Free energy of the lattice gas with at most three particles to a bond on the triangle-centred kagome lattice

The infinite triangle-centred kagome lattice has sites A to E in each cell (x,y). The bonds are A–B, A–C(−1,0), A–E(0,−1), B–C, B–C(−1,0), B–D, B–E, B–E(0,−1), C–D, C–E, C–E(1,−1), D–E and their translates, where a bare letter means cell 0. Each site holds n = 0 to 3 particles, and cᵢⱼ is 1 if nᵢ + nⱼ > 3 and otherwise 0. The Boltzmann weight has a factor (1 − cᵢⱼ) for each bond and (2/3)^nᵢ for each site. Z sums these weights on a box of N sites with free boundaries. Bound p = lim (ln Z)/N, which is −βf per site.

Bounds are rounded outwards (lower ones down, upper ones up). Gaps and percentages come from the printed numbers.

Give the states 0, 1, 2, 3 independent probabilities (9/19, 6/19, 4/19, 0) on A and D; (3/5, 2/5, 0, 0) on B, C and E, which breaks no exclusion. By Gibbs–Bogoliubov, p is at least any state's entropy plus its mean log weight, here 0.8222 + 0.5347 ln(2/3), so p ≥ 0.6053.

Order the sites by y, then x, then letter, and write the weight as a product of one factor W per site, which depends on that site and on a few earlier ones, its shield. Summing over the last site turns its W into a number R(shield), and so on backwards, so each site multiplies Z by between min R and max R. Moving a positive factor from some sites in one W to their translates in another leaves p unchanged, and can make R more even. Each site is numbered 0, and its shield 1, 2, … is the first k of its list, but always includes those before the semicolon, with which it interacts.
A: C(−1,0), E(0,−1); E(1,−1), E(−1,0), E(2,−1)
B: A, C(−1,0), E(0,−1); E(1,−1), E(−1,0)
C: B, E(1,−1); E(2,−1), E(−1,0), E(3,−1)
D: C, B; E(−1,0), E(2,−1), E(−2,0)
E: D, C, B; E(−1,0), E(2,−1)
States that break an exclusion within the shield cannot occur, and are left out.

With nothing moved, only the sites that interact with site 0 matter.
A: With the exclusion already obeyed on 1–2, W = (1 − c₀₁)(1 − c₀₂) · (2/3)^n₀, so R(00) = 1 + 2/3 + 4/9 + 8/27 = 65/27, R(01) = R(10) = R(11) = 1 + 2/3 + 4/9 = 19/9, R(03) = R(30) = 1, and otherwise R = 5/3.
B: With the exclusion already obeyed on 1–2, 1–3 and 2–3, W = (1 − c₀₁)(1 − c₀₂)(1 − c₀₃) · (2/3)^n₀, so R(000) = 1 + 2/3 + 4/9 + 8/27 = 65/27, R(001) = R(010) = R(011) = R(100) = R(101) = R(110) = R(111) = 1 + 2/3 + 4/9 = 19/9, R(003) = R(030) = R(300) = 1, and otherwise R = 5/3.
C: W = (1 − c₀₁)(1 − c₀₂) · (2/3)^n₀, so R(00) = 1 + 2/3 + 4/9 + 8/27 = 65/27, R(01) = R(10) = R(11) = 1 + 2/3 + 4/9 = 19/9, R(02) = R(12) = R(20) = R(21) = R(22) = 1 + 2/3 = 5/3, and otherwise R = 1.
D: With the exclusion already obeyed on 1–2, W = (1 − c₀₁)(1 − c₀₂) · (2/3)^n₀, so R(00) = 1 + 2/3 + 4/9 + 8/27 = 65/27, R(01) = R(10) = R(11) = 1 + 2/3 + 4/9 = 19/9, R(03) = R(30) = 1, and otherwise R = 5/3.
E: With the exclusion already obeyed on 1–2, 1–3 and 2–3, W = (1 − c₀₁)(1 − c₀₂)(1 − c₀₃) · (2/3)^n₀, so R(000) = 1 + 2/3 + 4/9 + 8/27 = 65/27, R(001) = R(010) = R(011) = R(100) = R(101) = R(110) = R(111) = 1 + 2/3 + 4/9 = 19/9, R(003) = R(030) = R(300) = 1, and otherwise R = 5/3.
Hence 1 × 1 × 1 × 1 × 1 ≤ e^(5p) ≤ 65/27 × 65/27 × 65/27 × 65/27 × 65/27, and 0.000 ≤ p ≤ 0.879.

At k = 2, move factors from 2 of A to 0 of E; 2 of B to 0 of C; 3 of B to 0 of E; 1 of A to 0 of C; 1 of B to 0 of A; 3 of E to 0 of B; 2 of E to 0 of C and 1 of E to 0 of D.
A: With the exclusion already obeyed on 1–2, W = (1 − c₀₁)(1 − c₀₂) · (2/3)^n₀ · (8/9)^(n₂ − n₂²) · (13/12)^(n₁²) · (10/11)^(n₀²), so R(00) = 2.035, R(01) = 1 + 0.606 + 0.304 = 1.910, R(02) = 2.033, R(03) = 2.027, R(10) = R(11) = 2.069, R(12) = 2.202, R(20) = R(21) = 1.377 + 0.835 = 2.212, R(30) = 2.055.
B: With the exclusion already obeyed on 1–2, 1–3 and 2–3, W = (1 − c₀₁)(1 − c₀₂)(1 − c₀₃) · (2/3)^n₀ · (9/7)^(n₂ + n₃) · (11/10)^(n₁²) · (13/14)^(n₀²). The 23 sums run from R(000) = 1 + 0.6190 + 0.3304 + 0.1521 ≈ 2.102 to R(211) = 2.420 + 1.498 = 3.918.
C: W = (1 − c₀₁)(1 − c₀₂) · (2/3)^n₀ · (7/9)^n₀ · (12/13)^(n₀²) · (13/14)^(n₀²), so R(00) = 1 + 0.444 + 0.145 + 0.035 = 1.624, R(01) = R(10) = R(11) = 1 + 0.4444 + 0.1451 ≈ 1.590, R(02) = R(12) = R(20) = R(21) = R(22) = 1 + 0.444 = 1.444, and otherwise R = 1.000.
D: With the exclusion already obeyed on 1–2, W = (1 − c₀₁)(1 − c₀₂) · (2/3)^n₀ · (13/14)^(n₀²), so R(00) = 1 + 0.6190 + 0.3304 + 0.1521 ≈ 2.102, R(01) = R(10) = R(11) = 1 + 0.619 + 0.330 = 1.949, R(03) = R(30) = 1.000, and otherwise R = 1.619.
E: With the exclusion already obeyed on 1–2, 1–3 and 2–3, W = (1 − c₀₁)(1 − c₀₂)(1 − c₀₃) · (2/3)^n₀ · (9/8)^(n₀ − n₀²) · (7/9)^n₀ · (14/13)^(n₁² + n₂² + n₃²), so R(000) = 1 + 0.519 + 0.212 + 0.069 = 1.800, R(001) = R(010) = R(100) = 1.864, R(002) = R(020) = R(200) = 2.042, R(003) = R(030) = R(300) = 1.948, R(011) = R(101) = R(110) = 2.007, R(111) = 2.162, R(112) = R(121) = R(211) = 1.560 + 0.809 = 2.369, and otherwise R = 2.200.
Hence, rounding outwards, 1.909 × 2.101 × 1.000 × 1.000 × 1.799 ≤ e^(5p) ≤ 2.213 × 3.919 × 1.625 × 2.102 × 2.369, and 0.395 ≤ p ≤ 0.851.

Next, arbitrary moved factors are optimized for each side separately, the lower one by a local search. The upper bound is then the Markov entropy decomposition, which replaces the entropy per site by that of a site given its shield. Gaps are relative to Δ ≈ 0.690, the midpoint of the best bounds.
k | shield states | p ≥ | p ≤ | gap/Δ | time
2 | 82 | 0.6890 | 0.6925 | 0.51% | 0.2 s
3 | 190 | 0.6890 | 0.6925 | 0.51% | 0.2 s
4 | 720 | 0.689644 | 0.689703 | 0.0086% | 0.7 s
5 | 2,804 | 0.689647 | 0.689681 | 0.0049% | 8 s

The Bethe approximation, 0.6935, lies 0.55% of Δ above the best upper bound. At k = 3, the upper bound is 0.879 with nothing moved, 0.7031 with one-site factors, 0.6935 with pairs and 0.6925 with triples, as with all factors.

The local distribution that attains the k = 5 upper bound has, uncertified, ⟨nᵢ⟩ = 0.594, against 0.535 in the product state. With the weight (2/3)^(nᵢ) changed to w^(nᵢ), w = 200/303 gives p ≤ 0.683791 and w = 101/150 gives p ≤ 0.695606. As p is convex in ln w, with slope ⟨nᵢ⟩, chords to p ≥ 0.689647 prove 0.588 ≤ ⟨nᵢ⟩ ≤ 0.599, averaged over sites. For the entropy s = p − ⟨nᵢ⟩ ln(2/3) that means 0.9280 ≤ s ≤ 0.9326, out of ln 4 = 1.386.